Two unequal rooms joined by three doors

The hard box 0 < x < 13, 0 < y < 9 has a thin hard wall at x = 7, open for 0 < y < 1, 5 < y < 6 and 7 < y < 9. Bound the lowest levels of the continuum −∇².

Bounds, including those on the lowest level's shift, are rounded outwards (lower ones down, upper ones up). Gaps, percentages and the shift come from the printed numbers.

Without the wall, the first levels are 250π²/13689 = 0.1802 and 493π²/13689 = 0.3554. With the doors shut, the first is 130π²/3969 = 0.3232675. At energy E, the mode sin qy with q = mπ/9 has κ = √(q² − E), and with unit value at the wall and zero at both ends, its slope drops there by D = κ(coth 7κ + coth 6κ).

Weinstein's method lowers the levels by relaxing ψ = 0 on the wall to the single condition ∫gψ dy = 0. Take g = 2 on (1.25, 4.75), 6 on (4.75, 5), 5 on (6, 6.25), 2 on (6.25, 6.75) and 4 on (6.75, 7), so that G = ∫g sin qy dy = [2 cos(5q/4) + 4 cos(19q/4) − 6 cos(5q) + 5 cos(6q) − 3 cos(25q/4) + 2 cos(27q/4) − 4 cos(7q)]/q. At E = 0.317:

m | κ | D | G | G²/D ≤
1 | 0.441761i | −9.786 | 9.673 | −9.561
2 | 0.41278 | 0.83399 | 1.16879 | 1.638
3 | 0.8830 | 1.766 | 0.066 | 0.003
4 | 1.2777 | 2.555 | 0.267 | 0.028
5 | 1.652 | 3.304 | −1.618 | 0.793
6 | 2.0173 | 4.035 | 1.053 | 0.275
7 | 2.3777 | 4.7554 | −2.3888 | 1.200
8 | 2.735 | 5.470 | −1.412 | 0.365
9 | 3.0907 | 6.181 | 2.2988 | 0.855
10 | 3.445 | 6.890 | −1.979 | 0.569

The later terms add at most 2.543, for a total of at most −1.292. A negative total means that the constraint removes the one level below E, so λ₁ ≥ 0.317. From above, let ψ solve −∇²ψ = Eψ in each room. Across the doors it is piecewise linear, with 0 at the ends and 1 at 0.5, 6 at 5.5, 4 at 7.5 and 4 at 8. Its transform is F = [4 sin(q/2) − 2 sin(q) − 12 sin(5q) + 24 sin(11q/2) − 12 sin(6q) − 8 sin(7q) + 8 sin(15q/2) + 4 sin(8q)]/q². At E = 0.321:

m | κ | D | F | F²D ≤
1 | 0.44626565i | −26.05 | 4.752 | −588.2
2 | 0.4079 | 0.8247 | −5.065 | 21.2
3 | 0.8807 | 1.761 | 2.915 | 15.0
4 | 1.276 | 2.552 | −1.026 | 2.7
5 | 1.651 | 3.302 | 3.375 | 37.7
6 | 2.0163 | 4.033 | −4.343 | 76.1
7 | 2.377 | 4.754 | 3.521 | 59.0
8 | 2.7344 | 5.469 | 1.341 | 9.9
9 | 3.090 | 6.180 | −2.837 | 49.8
10 | 3.4444 | 6.889 | 2.273 | 35.6

The later terms add at most 141.5, for a total of at most −139.7. This has the sign of ∫|∇ψ|² − Eψ², so λ₁ ≤ 0.321. With several functions of each kind the sums become matrices, whose negative eigenvalues count the levels. The first row below starts afresh, with a constant g on each piece of wall and a single hat function in each door, and later rows subdivide these, most finely near the wall's tips.

functions g, ψ | λ₁ | λ₂ | λ₃ | λ₄ | λ₁'s gap/shift | time
2, 3 | 0.3148 to 0.3206 | 0.3850 to 0.3921 | 0.666 to 0.685 | 0.739 to 0.756 | 143% | 0.1 s
10, 8 | 0.31874 to 0.31969 | 0.3896 to 0.3909 | 0.6808 to 0.6825 | 0.7510 to 0.7529 | 23% | 0.2 s
20, 18 | 0.31907 to 0.31932 | 0.3900 to 0.3904 | 0.6815 to 0.6819 | 0.7517 to 0.7522 | 6.2% | 0.2 s
40, 42 | 0.319182 to 0.319203 | 0.3901 to 0.3903 | 0.6817 to 0.6818 | 0.7519 to 0.7521 | 0.52% | 0.5 s

The shift of λ₁ from the shut room is 0.004064 to 0.004086, and the table divides by the first. That is 2.8% of what removing the wall would give, with 44% of it open.